Certifying the spin gap of a 12-site piece of the triangular lattice in the Hubbard model

The sites, with one orbital each, lie on a triangular grid:

 1   2   3   4   5
   6   7   8   9
        10
      11  12

The 20 nearest-neighbour bonds are 1–2–3–4–5, 6–7–8–9, 10–11–12, 1–6, 2–6, 2–7, 3–7, 3–8, 4–8, 4–9, 5–9, 7–10, 8–10 and 10–12. The Hamiltonian is H = −t Σ hᵢⱼ + U Σ nᵢ↑nᵢ↓, where hᵢⱼ = Σσ (c†ᵢσ cⱼσ + h.c.) hops along a bond. Here t = 1 and U = 3, so energies are in units of t.

For 12 electrons in this finite lattice model, E(S) is the lowest energy with total spin S. Which spin lies lowest, and by how much?

Bounds are rounded outwards (lower ones down, upper ones up). Gaps and ratios come from the rounded numbers.

The one-electron levels are −3.817, −2.414, −2.067, −0.921, 0, 0.414, 1 (three times), 1.706, 2 and 2.098, so 12 free electrons close a shell below a gap of 0.586. The odd ring on sites 4, 8 and 9 puts the graph outside Lieb's theorem. The table has the first four of the seven possible spins.

S | multiplets | free electrons | E(S) ≤ (Lanczos vector)
0 | 226,512 | −17.61 | −10.029
1 | 382,239 | −17.02 | −9.898
2 | 196,625 | −16.02 | −9.354
3 | 44,044 | −14.10 | −8.382

The trial states suggest Δ = E(1) − E(0) ≈ 0.131, but a positive lower bound on Δ needs a lower bound on E(1) above −10.029. We minimize ⟨H⟩ over moments for which ⟨A†B⟩ is a positive semidefinite matrix, and verify the dual solution in interval arithmetic. The sector enters as ⟨A†Z⟩ = 0 for Z = Σnᵢ − 12 and the total Sᶻ − S and S⁺, which annihilate a multiplet's top state. Moments are averaged over the four permutations of the sites that preserve H. Rung 0 draws A and B from 1, cᵢσ, nᵢ, nᵢ↑nᵢ↓, cᵢ↑cᵢ↓ and the spins Sᵢ, and each later rung adds a family, all together with adjoints, spin-rotated images and i ↔ j.

rung | added | moments | seconds | E(0) ≥ | E(1) ≥ | Δ ≥ | Δ ≤
0 | – | 233 and 422 | 0.1 | −17.092 | −16.933 | −6.904 | 7.194
1 | nᵢ↓cᵢ↑ on the 12 sites | 324 and 604 | 0.3 | −11.853 | −11.491 | −1.462 | 1.955
2 | Sᶻᵢcⱼ↑ + S⁻ᵢcⱼ↓ on the 20 bonds | 953 and 1938 | 4.0 | −10.689 | −10.534 | −0.505 | 0.791
3 | Sᶻᵢcₖ↑ + S⁻ᵢcₖ↓ on the 20 pairs i, k two bonds apart | 2048 and 4392 | 32 | −10.491 | −10.381 | −0.352 | 0.593

No rung proves Δ > 0: the last leaves 0.483 between the bounds on E(1), which is 3.7 times the expected gap. The differences of each rung's two lower bounds, 0.362, 0.155 and 0.110 from rung 1 on, are only estimates. At rung 2, a rotation-invariant mixture with only ⟨S²⟩ ≥ 2 has 953 moments and gives E(1) ≥ −10.694, a loss of 0.160. Keeping Sᶻ = 1 but dropping the condition on S⁺ gives −10.540, a loss of 0.006.

Some uncertified moments at rung 3, beside the symmetry-averaged trial states', are:

moment | S = 0, optimum | S = 0, trial | S = 1, optimum | S = 1, trial
⟨Sᶻ₁⟩ | 0.000 | 0.000 | 0.167 | 0.327
⟨Sᶻ₂⟩ | 0.000 | 0.000 | 0.060 | −0.034
⟨Sᶻ₃⟩ | 0.000 | 0.000 | 0.017 | −0.001
⟨Sᶻ₆⟩ | 0.000 | 0.000 | 0.090 | 0.075
⟨Sᶻ₇⟩ | 0.000 | 0.000 | 0.073 | 0.073
⟨Sᶻ₁₀⟩ | 0.000 | 0.000 | 0.008 | 0.101
⟨Sᶻ₁₁⟩ | 0.000 | 0.000 | 0.098 | 0.009
⟨h₁₂⟩ | 0.722 | 0.413 | 0.777 | 0.785
⟨h₁₆⟩ | 0.982 | 1.313 | 0.924 | 0.665
⟨h₂₃⟩ | 0.975 | 1.006 | 0.961 | 0.990
⟨h₂₆⟩ | 0.648 | 0.485 | 0.617 | 0.844
⟨h₂₇⟩ | 0.629 | 0.857 | 0.608 | 0.627
⟨h₃₇⟩ | 0.511 | 0.481 | 0.516 | 0.483
⟨h₆₇⟩ | 0.736 | 0.514 | 0.757 | 0.733
⟨h₇₈⟩ | 0.670 | 0.573 | 0.713 | 0.757
electrons per orbital at 0.000 | 1.752 | 1.792 | 1.693 | 1.818
electrons per orbital at 0.414 | 1.201 | 1.135 | 1.065 | 1.006
electrons per orbital at 1.000 | 0.384 | 0.404 | 0.456 | 0.438
electrons per orbital at 1.706 | 0.113 | 0.103 | 0.112 | 0.098

For other values of U the first rungs give these lower bounds on Δ.

U | E(0) ≤ | E(1) ≤ | difference | rung 1 | rung 2
−8 | −53.554 | −49.032 | 4.522 | 2.010 | 2.413
−2 | −24.634 | −23.539 | 1.095 | 0.201 | 0.420
1 | −14.676 | −14.302 | 0.374 | 0.003 | 0.232
2 | −12.135 | −11.932 | 0.203 | −0.786 | −0.180
4 | −8.414 | −8.233 | 0.181 | −1.888 | −0.646
8 | −4.729 | −4.557 | 0.172 | −2.361 | −0.673
16 | −2.465 | −2.411 | 0.054 | −1.695 | −0.323